Gap of an Ising-like XXZ ferromagnet on the martini lattice

Spins ½ sit on the martini lattice, a honeycomb with every second site replaced by a triangle (each triangle site has 2 triangle bonds and 1 linking bond; each lone site has 3 linking bonds). H sums a term h over the bonds: P + (2/3)Q, where P projects on |↑↑⟩ − |↓↓⟩ and Q on the singlet. Bound the least nonzero level Δ in the limit of large tori.

All bounds are rounded outwards (lower ones down, upper ones up). The percentage width comes from the printed bounds.

In Pauli matrices, h = 5/12 − (5/12)XX′ + (1/12)YY′ + (1/12)ZZ′. The two uniform products of |↑⟩ ± |↓⟩ have zero energy, and overlap by 0 per site.

Upper bounds. Call one ground state's spin 0 and the orthogonal spin 1. Then h gives 01 the energy 5/6, with amplitude 1/6 for 01 ↔ 10. Waves of a few flips become orthogonal to both ground states on large tori. One flip spread evenly over all sites costs 3 × 1 = 3. The normalized uniform waves of one flip on triangle sites and one flip on lone sites have the matrix [[17/6,√3/6], [√3/6,5/2]], whose lowest level gives Δ ≤ 2.34. The best one-flip Bloch wave found gives Δ ≤ 2.12.

Lower bounds come from H² ≥ γH. In H², products of disjoint bonds are ≥ 0, and adjacent ones obey {h,h′} ≥ −c(h + h′), with c set by the worse parity sector of three spins:
on ↑↑↑, ↓↓↑, ↓↑↓, ↑↓↓: h + h′ = [[6,−3,0,−3], [−3,5,−2,0], [0,−2,4,−2], [−3,0,−2,5]]/6, {h,h′} = [[18,−15,12,−15], [−15,12,−10,13], [12,−10,8,−10], [−15,13,−10,12]]/36, c = 1/30
Also (2/3)h ≤ h² ≤ h. So each bond is left with γ = 2/3 − 4 × 1/30, and Δ ≥ 8/15.

Knabe's argument squares the star of bonds at each site, which counts each adjacent pair once and each h² twice. The star of 3 at triangle sites has gap (5 − √7)/3 ≥ 0.784 and the star of 3 at lone sites has gap (5 − √7)/3 ≥ 0.784. Then each bond is left with γ = 0.784 + 0.784 − 1, and Δ ≥ 0.568.
The triangles of bonds have gap 3/2. Square each instead, correct the count of h², and pay c for the adjacent pairs left over. Then the weakest bonds, the linking ones, are left with γ = 2/3 − 4 × 1/30, and Δ ≥ 8/15.

A semidefinite program instead splits H² − γH, sharing out its nearby products and each P and Q among clusters so that every cluster's operator is ≥ 0:
clusters added | shapes so far | unknown weights | Δ ≥ | seconds
three connected sites | 3 | 8 | 0.768 | 0.03
a site with its neighbours and all their mutual bonds | 5 | 21 | 0.797 | 0.05
all connected sets of 4 | 7 | 36 | 0.819 | 0.08
all connected sets of 5 | 12 | 95 | 0.824 | 0.2
Without the products of disjoint bonds, the last row would give 0.797.

So 0.824 ≤ Δ ≤ 2.12, a width of 61% of the upper bound.